Deep tunnelling of SiD₃ in (dichlorofluoromethyl)silane

The SiD₃ group of (dichlorofluoromethyl)silane (SMILES FC([SiH3])(Cl)Cl) turns about its Si–C bond. In cm⁻¹, on 2π-periodic functions,

H = −1.47 d²/dφ² + V, V = 1157(1 − cos 3φ)/2 + 13(1 − cos 6φ)/2.

V was fitted to MP2/def2-TZVP energies along a relaxed scan, and F = 1.47 comes from the reduced moment of inertia; the rounded numbers define H.

The ground state, of energy E₀, has period 2π/3. The lowest level whose state gains a phase exp(2πi/3) over that angle lies higher by δ. Bound δ without subtracting two energies. All claims are about this model, not about experiment.

Bounds on E₀, δ and the integrals M and R are rounded outwards (lower ones down, upper ones up), but the tabulated q± and ψ± to the nearest. Ratios, percentages and bounds on δ come from the printed numbers.

Put θ = 3φ, let ψ be the ground state, and write M = ∫ψ² dθ and R = ∫ψ⁻² dθ over one period. Write the other state as fψ, with f(θ + 2π) = exp(2πi/3)f(θ). Then δ = min 13.23∫ψ²|f′|²/∫ψ²|f|². Over any period f changes by √3|f|, so by Cauchy–Schwarz 3|f|² ≤ R∫ψ²|f′|², and δ ≥ 39.69/(MR). Since 4·13 < 1157, V rises all the way from θ = 0 to π, and ψ falls. Now try f = 1 + (exp(2πi/3) − 1)t, with t(θ) = R⁻¹∫₀^θ ψ⁻². It has |f|² = 1 − 3t(1 − t), and ψ²t ≤ θ/R up to π, so ∫ψ²|f|² ≥ M − 3π²/R and δ ≤ 39.69/(MR − 3π²).

A rough E₀ is enough. With c = cos θ, exp(4.65c) has local energy 305.4343 − 516.9805c + 273.0657c² ≥ 60.7, which is Barta's lower bound. The state cos^18(θ/2) has ⟨c⟩ = 18/19 and energy 13.23·18²/140 + 1157/38 + 13·37/(19·20) ≈ 30.62 + 30.45 + 1.27. So 60.7 ≤ E₀ ≤ 62.4.

Start at the barrier top with ψ = 1, ψ′ = 0, and follow ψ″ = qψ, q = (V − E₀)/13.23, into the well. By Sturm's comparison a larger q makes ψ larger. On 6 steps of 30°, use q₊ = (max V − 60.7)/13.23 or q₋ = (min V − 62.4)/13.23, with values of ψ± at each step's end:

θ | V | q₋ | q₊ | ψ₋ | ψ₊
180° to 150° | 1157.0 to 1082.7 | 77.12 | 82.86 | 49.7 | 58.7
150° to 120° | 1082.7 to 877.5 | 61.61 | 77.25 | 3210 | 5960
120° to 90° | 877.5 to 591.5 | 39.99 | 61.74 | 98500 | 386000
90° to 60° | 591.5 to 299.0 | 17.88 | 40.12 | 1120000 | 1.19×10⁷
60° to 30° | 299.0 to 80.8 | 1.387 | 18.01 | 4000000 | 1.37×10⁸
30° to 0° | 80.8 to 0.0 | −4.717 | 1.516 | held | 4.94×10⁸

The first entries are cosh(8.782π/6) and cosh(9.103π/6). ψ₋ is held constant from the step on which it would turn down, since the true ψ keeps rising. Integrating exactly, M ≤ 2∫ψ₊² ≤ 1.13×10¹⁷ and R ≤ 2∫ψ₋⁻² ≤ 0.2278, which already proves δ ≥ 1.54×10⁻¹⁵ cm⁻¹. The table refines the steps, and its starred rows use 62.293 ≤ E₀ ≤ 62.294, from 17 plane waves and a Schur complement.

steps | M | R | δ | upper/lower | time
6 | [2.42×10¹³, 1.13×10¹⁷] | [0.2197, 0.2278] | [1.54×10⁻¹⁵, 7.47×10⁻¹²] | 4900 | 1 ms
20 | [6.35×10¹⁴, 8.12×10¹⁵] | [0.21975, 0.22070] | [2.21×10⁻¹⁴, 2.85×10⁻¹³] | 13 | 2 ms
100 | [1.74×10¹⁵, 3.08×10¹⁵] | [0.21983, 0.22011] | [5.85×10⁻¹⁴, 1.04×10⁻¹³] | 1.78 | 7 ms
500 | [2.13×10¹⁵, 2.53×10¹⁵] | [0.21986, 0.22006] | [7.12×10⁻¹⁴, 8.48×10⁻¹⁴] | 1.19 | 30 ms
2500 | [2.22×10¹⁵, 2.43×10¹⁵] | [0.21987, 0.22005] | [7.42×10⁻¹⁴, 8.14×10⁻¹⁴] | 1.097 | 200 ms
2500* | [2.229×10¹⁵, 2.275×10¹⁵] | [0.2200341, 0.2200381] | [7.92×10⁻¹⁴, 8.10×10⁻¹⁴] | 1.023 | 200 ms
20000* | [2.2493×10¹⁵, 2.2551×10¹⁵] | [0.22003578, 0.22003637] | [7.998×10⁻¹⁴, 8.020×10⁻¹⁴] | 1.0028 | 1.4 s

At 2500 steps the rough E₀ accounts for 75% of ln(upper/lower). In the end E₀ is known to 0.001 cm⁻¹ and δ to 2.2×10⁻¹⁶, or 0.28% of itself; subtraction would need both levels to 18 digits (uncertified, it gives 8.0091×10⁻¹⁴). Half a tunnelling period of the SiD₃ group in (dichlorofluoromethyl)silane is about 210 s. Mathieu's deep-well formula 79.38·√(2/π)·s^(3/4)·exp(−4√s), with s = 1157/13.23 ≈ 87.4528 and the term 13(1 − cos 6φ)/2 ignored, gives 1.03×10⁻¹³, or 1.29 times the lower bound.

Gaps and ratios use the printed bounds unless stated. Intermediate decimals and uncertified values are each rounded from full precision. The final bounds are the row with 20000 steps, and the worked staircase is the first row.